Consistent marginals for the spin-½ Heisenberg chain of linear tetramers

Each cell n ∈ ℤ has spins aₙ, bₙ, cₙ and dₙ of length ½ (ħ = 1), and

H = Σₙ [aₙ·bₙ + cₙ·dₙ + 1.5 bₙ·cₙ + 2 dₙ·aₙ₊₁].

Bound the ground-state energy per cell, e, by requiring a cluster's density matrix to look translation invariant.

Gaps and percentages come from the printed, rounded numbers, unless stated otherwise.

On the consecutive sites a₁, b₁, c₁, d₁, a₂, b₂, c₂, d₂ (written a₁…d₂), sharing each term equally among its copies gives

K = (1/2) (a₁·b₁ + a₂·b₂ + c₁·d₁ + c₂·d₂) + (3/4) (b₁·c₁ + b₂·c₂) + 2 d₁·a₂,

whose translates add up to H. The lowest sectors of K begin at −2.84131 for total spin 0 (14 multiplets), −2.822 for 1 (28) and −1.887 for 2 (20). So e ≥ −2.8414 (bounds are verified and rounded outwards). Averaged over translations, the true state has the same reduced density matrix (marginal) on a₁…d₁ and a₂…d₂, and minimizing ⟨K⟩ under that condition raises the bound to −2.7584. To see what matters, each row below requires one more operator to have the same mean on all its copies in the cluster. Each was picked for its gain and simplicity, from up to 13 tried at that step.

operator | copies' means in the previous optimal density matrix | e ≥ | part of the full gain so far | lost if only this row is dropped (from unrounded values)
aₙ·cₙ | 0.23, 0.08 | −2.7925 | 59% | under 0.1%
cₙ·dₙ | −0.11, −0.34 | −2.7601 | 98% | 40%
aₙ·bₙ | −0.168, −0.156 | −2.7584 | 100% | 2%

The multipliers of these conditions add terms that cancel between translates. Rounded, they give the certificate

K′ = 0.25 a₁·b₁ + 0.75 a₂·b₂ + 0.75 c₁·d₁ + 0.25 c₂·d₂ + 0.75 b₁·c₁ + 0.75 b₂·c₂ + 2 d₁·a₂.

The multiplier of aₙ·cₙ rounds to zero. The lowest sectors of K′ begin at −2.7614 for total spin 0, −2.751 for 1 and −1.995 for 2. So e ≥ −2.7614. The last row's −2.7584 uses the multipliers before rounding, in a separate certificate.

Matrix-product states of bond dimension χ give e ≤ −2.669 (χ = 2), −2.7507 (χ = 4) and −2.75116 (χ = 8 to 32). The best product state found has −1.37500, so the correlation energy is about 1.37616. The table's three lower bounds impose no condition, equal means for the terms of H, and equal marginals. The gap from the third to −2.75116 is given relative to the correlation energy.

best cluster tried of each length | states | no condition | terms of H | marginals | gap | time
b₁…b₂ | 32 | −2.814 | −2.814 | −2.814 | 4.6% | 0.02 s
a₁…b₂ | 64 | −2.785 | −2.783 | −2.783 | 2.3% | 0.07 s
a₁…c₂ | 128 | −2.815 | −2.7584 | −2.7584 | 0.53% | 0.08 s
a₁…d₂ | 256 | −2.8414 | −2.7584 | −2.7584 | 0.53% | 0.1 s
b₁…b₃ | 512 | −2.783 | −2.7531 | −2.7530 | 0.13% | 0.1 s
a₁…b₃ | 1024 | −2.766 | −2.7531 | −2.7530 | 0.13% | 0.4 s
a₁…c₃ | 2048 | −2.791 | −2.75189 | −2.75171 | 0.040% | 0.9 s
a₁…d₃ | 4096 | −2.801 | −2.75186 | −2.75171 | 0.040% | 4 s

Hence −2.75171 ≤ e ≤ −2.75116. The lower bound comes from the marginals on a₁…d₃, by a separate certificate that is not printed. On a₁…d₃, operators outside H close 21% of the gap left at −2.75186.

uncertified mean | optimum on 8 spins | on 12 | trial state
aₙ·bₙ | −0.156 | −0.141 | −0.139
cₙ·dₙ | −0.156 | −0.141 | −0.139
bₙ·cₙ | −0.698 | −0.705 | −0.706
dₙ·aₙ₊₁ | −0.700 | −0.706 | −0.707
aₙ·cₙ | 0.121 | 0.113 | 0.112

The optimum has entropy under 0.01 bits on a₁…d₂ but 2.00 on a₁…d₁, a drop that no translation-invariant state can have. On a₁…d₃ the drop is 2.0 bits.

With coefficient g on O = dₙ·aₙ₊₁, equal marginals within a₁…c₃ and freshly optimized trial states with χ ≤ 16 give:

g | e ≥ | e ≤ | product state | gap | ⟨O⟩ at the optimum | in the trial state
0.5 | −1.8313 | −1.8213 | −1.0000 | 1.2% | −0.281 | −0.209
1 | −2.0750 | −2.0687 | −1.1250 | 0.67% | −0.617 | −0.638
2 | −2.75171 | −2.75116 | −1.37500 | 0.040% | −0.706 | −0.707
3 | −3.46951 | −3.46937 | −1.62500 | 0.0076% | −0.726 | −0.726
4 | −4.200482 | −4.200434 | −1.875000 | 0.0021% | −0.735 | −0.735